A random-field ferromagnet on the kagome lattice, repeating every 18 sites

The infinite kagome lattice consists of the integer points (x, y) with x and y not both even, with metric R² = x² + xy + y². Spins σ = ±1 have H = −Σ J σσ′ − Σ η σ, with bonds on the pairs at R² = 1. The couplings have periods (6,0) and (0,4). A cell's sites are a (1,0), b (3,0), c (5,0), d (0,1), e (1,1), f (2,1), g (3,1), h (4,1), i (5,1), j (1,2), k (3,2), l (5,2), m (0,3), n (1,3), o (2,3), p (3,3), q (4,3), r (5,3). Two letters name a bond, which may cross into the next cell. Unless listed, J = 1 and η = 0.

Sample 1: η = −1 on c; η = 1 on q, r; η = −2 on a, b, j, o; η = 2 on f, g; η = −3 on m; η = 3 on l; η = −4 on d, i; η = 4 on e, p.
Sample 2: η = −1 on d, e, i; η = 1 on c, g, q; η = −2 on l, p; η = 2 on r; η = −3 on a, h; η = 3 on m; η = −4 on b; η = 4 on n.
Sample 3: η = −1 on a, b, m, p, q, r; η = 1 on c, d, e, o; η = −3 on l; η = 3 on j; η = −4 on h, i, n; η = 4 on g.
Sample 4: η = −1 on a; η = −2 on g; η = −3 on o; η = 3 on e; η = −4 on i, r.

Bound each sample's ground-state energy per cell, E₀, over all configurations of the infinite lattice.

Per cell, E = −S + 2W, where S is the sum of the strengths |J| and |η|, and W is that sum over the broken (positive) terms. A path of bonds between opposite fields, written [a…b], must break a bond or an end's field. If such paths are weighted so that those through each term add to at most its strength, their total weight is at most W. Those tried here repeat no letter and have at most 6 terms.

Sample 1 has S = 73. Its shortest candidates have 3 terms ([ae], [bf], [bg], [bp], [bq], [cr], [de], [dl], [ej], [fj], [il], [mr], [op]), and the best weights give W ≥ 10. Breaking ae, de, dl, ej, fj, il, op, b, r in every cell (a single letter is a field) would pay for these, but gives [chg] no break. Allowing up to 4, 5 terms (53, 159 candidates) gives 13, 14.
The certificate puts weight 1 on [ae], [bq], [bp], [de], [dl], [ej], [fj], [il], [mr], [op], [ghi], [okp], [chkg], [icrl]. So E₀ ≥ −73 + 2·14 = −45.
Setting σ = +1 only on b, e, f, g, l, p, q, r breaks ae, cr, de, dl, ej, fj, gh, gk, il, kp, mr, op, b, so W = 14 and E₀ = −45. The shortest paths proved 71% of W. A ground state can break terms with spare strength only at zero density, and here these are ad, an, ao, bf, bg, cm, di, ef, fg, jm, jn, lq, mn, no, pq, qr, a, d, e, f, i, m, p.

Sample 2 has S = 65. Its shortest candidates have 3 terms ([an], [bg], [bq], [ch], [ci], [gh], [lq], [lr], [pq]), and the best weights give W ≥ 5. Breaking an, lr, c, g, q in every cell would pay for these, but gives [aon] no break. Allowing up to 4, 5 terms (42, 145 candidates) gives 9, 10.
The certificate puts weight 1 on [an], [ci], [gh], [lr], [pq], [aon], [ejn], [hcm], [lqr], [bfjm]. So E₀ ≥ −65 + 2·10 = −45.
Setting σ = +1 only on c, j, m, n, r breaks an, ch, ci, ej, fj, lr, no, qr, g, q, so W = 10 and E₀ = −45. The shortest paths proved 50% of W.

Sample 3 has S = 68. Its shortest candidates have 3 terms ([ad], [ae], [ao], [bg], [ch], [ci], [cm], [cr], [di], [dl], [gh], [jm], [jn], [no], [op]), and the best weights give W ≥ 8. Breaking bg, gh, jm, jn, a, c, d, o in every cell would pay for these, but gives [bfg] no break. Allowing up to 4 terms (56 candidates) gives 11.
The certificate puts weight 1 on [ci], [di], [gh], [jm], [jn], [op], [aej], [bfg], [edl], [gbq], [gkh]. So E₀ ≥ −68 + 2·11 = −46.
Setting σ = −1 on the whole cell breaks c, d, e, g, j, o, so W = 11 and E₀ = −46. The shortest paths proved 73% of W.

Sample 4 has S = 53. Its shortest candidate has 3 terms ([ae]), and the best weights give W ≥ 1. Breaking ae in every cell would pay for it, but gives [ade] no break. Allowing up to 4 terms (5 candidates) gives 3.
The certificate puts weight 1 on [ae], [edi], [efg]. So E₀ ≥ −53 + 2·3 = −47.
Setting σ = −1 on the whole cell breaks e, so W = 3 and E₀ = −47. The shortest paths proved 33% of W.

All this took 0.2 s, with the cell's paths already listed.